Is Seidl's plan optimal for two electrons with a softened Coulomb repulsion?

On a continuous line, the unit cells from x = 0 to 6 have constant densities ρ = A 0.15, B 0.2, C 0.5, D 0.35, E 0.5, F 0.3. Pairs at distance d repel with w = 1/√(d² + 9). V is the least mean repulsion of any plan, a joint distribution of the 2 positions with density ρ.

Bounds on V are rounded outwards (lower ones down, upper ones up), and percentages come from the printed numbers. Numbers after “at least” are rounded down, and those after “within” up, as is the constant κ.

With ∫xρ = 6.75 and ∫x²ρ ≈ 27.27, the mean d² of a pair is at most 2(27.27 − 45.56/2) = 8.98, which would need a fixed centre of mass. As w is falling and convex in d², V ≥ 0.235.

The running totals of ρ are 0.15, 0.35, 0.85, 1.2, 1.7, 2. Seidl's plan puts particles where they reach t and t + 1, for t uniform in (0, 1), moving linearly through
t | positions | repulsion, at the unrounded positions
0 | 0, 3.43 | 0.220
0.15 | 1, 3.86 | 0.241
0.2 | 1.25, 4 | 0.246
0.35 | 2, 4.3 | 0.265
0.7 | 2.7, 5 | 0.265
0.85 | 3, 5.5 | 0.256
1 | 3.43, 6 | 0.253
Integrating over t gives V ≤ 0.2547923. The plan would be optimal if w were convex in d, but w is concave below d ≈ 2.12. The tangent at d = 3.82 stays under w down to 0, and using it on that stretch makes w convex and gives V ≥ 0.2486920. The two differ because neighbours come within 2.30.

A plan on cell centres becomes a continuous one, with the same distances, when all particles slide together across their cells. This one gives V ≤ 0.2552:
probability | cells | d | repulsion, rounded
0.05 | AD | 3 | 0.2357
0.1 | AE | 4 | 0.2000
0.2 | BE | 3 | 0.2357
0.2 | CE | 2 | 0.2774
0.3 | CF | 3 | 0.2357
0.15 | DD | 0 | 0.3333

For a lower bound, take any plan and round each coordinate up or down at random, independently and without bias, to a mesh of spacing h. That adds a variance of h²/6 on average, so if w″ ≤ κ the repulsion rises by at most κh²/6 for each pair. Here w″ peaks at d² = 13.5, and κ = 0.0075 suffices. Whatever the plan, each cell's weight goes equally to its ends, giving node occupations m. So for any potential u on the nodes, the rounded plan costs at least the mesh bound, Σmu + min(repulsion − Σu), minimized over all their configurations. For h = 1, with an optimal u rounded:
x = 0, 1, 2, 3, 4, 5, 6: m = 0.075, 0.175, 0.35, 0.425, 0.425, 0.4, 0.15; u = 0, 0.0357, 0.0746, 0.1162, 0.0991, 0.0602, 0.0186
Rounded down, Σmu is 0.15073 and the minimum is 0.1009, with particles at 0 and 4.

Finer meshes, with upper bounds from sliding plans across cells of side h (the best of which stands for V in gap/V), give
h | nodes | mesh bound | κh²/6, rounded up | V ≥ | V ≤ | gap/V | time
1 | 7 | 0.2516 | 0.0013 | 0.2503 | 0.2552 | 1.9% | 0.01 s
1/2 | 13 | 0.25286 | 0.00032 | 0.25254 | 0.25368 | 0.45% | <0.01 s
1/4 | 25 | 0.253064 | 0.000079 | 0.252985 | 0.253268 | 0.11% | 0.01 s
1/8 | 49 | 0.253104 | 0.000020 | 0.253084 | 0.253152 | 0.027% | 0.02 s
1/16 | 97 | 0.2531180 | 0.0000049 | 0.2531131 | 0.2531310 | 0.0071% | 0.04 s
1/32 | 193 | 0.2531208 | 0.0000013 | 0.2531195 | 0.2531245 | 0.0020% | 0.08 s

In the finest mesh plan, particles can coincide, and the centre of mass has variance 0.41, against 0.61 in Seidl's. A particle's mean distance to its nearest neighbour, by its cell, is (uncertified)
cell | A | B | C | D | E | F
Seidl's plan | 3.14 | 2.59 | 2.33 | 2.83 | 2.37 | 2.47
mesh plan | 3.55 | 2.91 | 2.71 | 0.88 | 2.90 | 2.81

The best of these bounds are 0.2531195 ≤ V ≤ 0.2531245, so Seidl's plan is too high by at least 0.65%. Changing the range in w = 1/√(d² + s), and taking the better of the mesh h = 1/16 and the bounds from Seidl's plan:
s | V ≥ | V ≤ | Seidl's plan | which is
1 | 0.3700 | 0.3701 | 0.3701 | optimal, as the tangent at d = 1.28 leaves w unchanged at all its distances
4 | 0.310715 | 0.310728 | 0.310728 | within 0.0042%, but not proved optimal
25 | 0.1758 | 0.1759 | 0.1783 | too high by at least 1.3%
81 | 0.105859 | 0.105862 | 0.106908 | too high by at least 0.98%